Delsarte–Yudin bounds for 50 particles on the sphere S³ with the Hertzian repulsion max(0, 1 − r/1.4)^(5/2)

N = 50 classical particles lie on the unit sphere in ℝ⁴, and r is the chord between two. The energy E sums max(0, 1 − r/1.4)^(5/2) over all 1225 pairs, and E₀ is its minimum. Particles may coincide.

Bounds are rounded outwards (lower ones down, upper ones up). Gaps and the slack on the trial come from the printed bounds.

Write max(0, 1 − r/1.4)^(5/2) as f(t), with t = x·y = 1 − r²/2. The zonal polynomials of S³ are P₁ = t, P₂ = (4t² − 1)/3, P₃ = 2t³ − t, P₄ = (16t⁴ − 12t² + 1)/5, P₅ = (16t⁵ − 16t³ + 3t)/3, … By the addition theorem, each structure factor S_k = 1 + (1/25) Σ_pairs P_k(t) is a sum of squares. For h = Σ c_k P_k,
E = 1250 c₀ − 25 h(1) + Σ_pairs (f − h) + 25 Σ_(k≥1) c_k S_k,
so E₀ ≥ 1250 c₀ − 25 h(1) if h ≤ f and c₁, c₂, … ≥ 0. Numerically f = 0.0378 + 0.116 P₁ + 0.166 P₂ + 0.156 P₃ + 0.108 P₄ + 0.0645 P₅ + 0.0445 P₆ + 0.0373 P₇ + 0.0304 P₈ + … No coefficient with 1 ≤ k ≤ 20 is below −10⁻⁵.

Linear programs find h, and interval arithmetic proves h ≤ f. The dual optimum (uncertified) gives a particle w partners at each contact point t, and its first negative S_k shows the least degree worth trying next. Up to degree 1 nothing beats h = 0 noticeably.
degree | t (w) with w ≥ 0.01 | f(t) | lower bound | next S_k ≤ −0.002 (k ≤ 20) | seconds
2 | −1 (9.6), 0.219 (39.4) | 0, 0.004 | 3.6 | S₃ = −16 | 0.04
3 | −0.518 (23.8), 0.451 (25.2) | 0, 0.032 | 19.9 | S₄ = −8.0 | 0.03
4 | −1 (3.3), −0.306 (26.5), 0.544 (19.2) | 0, 0, 0.057 | 27.36 | S₅ = −7.9 | 0.03
5 | −0.767 (8.8), −0.272 (14.2), 0.139 (14.2), 0.651 (11.8) | 0, 0, 0.001, 0.103 | 30.625 | S₆ = −1.9 | 0.04
7 | −0.827 (6), −0.384 (15.3), 0.162 (17.3), 0.671 (10.4) | 0, 0, 0.002, 0.115 | 30.697 | S₁₁ = −3.1 | 0.06
11 | −0.9 (2.8), −0.618 (8.2), −0.285 (11.1), 0.164 (16.3), 0.669 (10.6) | 0, 0, 0, 0.002, 0.114 | 30.733 | S₁₂ = −2.3 | 0.06
15 | −0.877 (3.8), −0.53 (11), −0.226 (6.7), 0.133 (15.7), 0.408 (1.5), 0.671 (10.3) | 0, 0, 0, 0.001, 0.023, 0.115 | 30.790 | S₁₉ = −0.77 | 0.05
20 | −0.878 (3.7), …, 0.129 (13.8), 0.286 (2.3), 0.462 (0.46), 0.67 (10.4) | 0, …, 0.001, 0.008, 0.034, 0.114 | 30.799 | – | 0.06

The best of 300 descents has, numerically, 15 kinds of site, with t from −0.942 to 0.745. Its S_k start 1.6×10⁻⁶, 1.2×10⁻⁵, 0.00021, 0.0020, 0.0030, 0.032, 0.47, 2.0. Its verified energy gives 30.799 ≤ E₀ ≤ 30.918. Random positions average 46.27, so the correlation energy (the amount that the upper bound saves) is 15.35. Relative to the correlation energy, the gap is 178% at degree 2, 72% at 3, 23% at 4, 1.9% at 5, 1.4% at 7, 1.2% at 11, 0.83% at 15 and 0.78% at 20.

A short certificate is exactly
h = 0.03459 + 0.1048 P₁ + 0.1449 P₂ + 0.1242 P₃ + 0.068 P₄ + 0.0214 P₅ + 0.0021 P₆ + 0.0008 P₁₁,
with h ≤ f proved on 31 subintervals. It has h(1) = 0.50079 against f(1) = 1, so E₀ ≥ 30.717. Its slack on the trial is 0.201. From unrounded values, the S_k supply 5.1% of that. The table shares out the rest, assigning the trial's pairs to the nearest local minimum of f − h.
t | P₁, P₂, P₃, P₄, P₅, P₆, P₁₁ | f | h | pairs | share of slack
−0.901 | −0.901, 0.749, −0.562, 0.361, −0.167, 0.0002, 0.15 | 0 | −0.00001 | 99 | 3.6%
−0.615 | −0.615, 0.171, 0.15, −0.25, 0.156, 0.014, 0.105 | 0 | −0.00002 | 222 | 5.8%
−0.288 | −0.288, −0.223, 0.24, 0.023, −0.171, 0.068, −0.031 | 0 | −0.00002 | 244 | 14.9%
0.165 | 0.165, −0.297, −0.156, 0.137, 0.142, −0.058, −0.077 | 0.00164 | 0.00163 | 386 | 26.8%
0.669 | 0.669, 0.263, −0.07, −0.233, −0.213, −0.078, −0.066 | 0.11353 | 0.11352 | 274 | 43.8%

The same h gives E₀ ≥ 0.017295N² − 0.250395N for every N.
N | lower | upper
48 | 27.828 | 28.020
49 | 29.255 | 29.456
50 | 30.717 | 30.918
51 | 32.214 | 32.439
52 | 33.745 | 33.967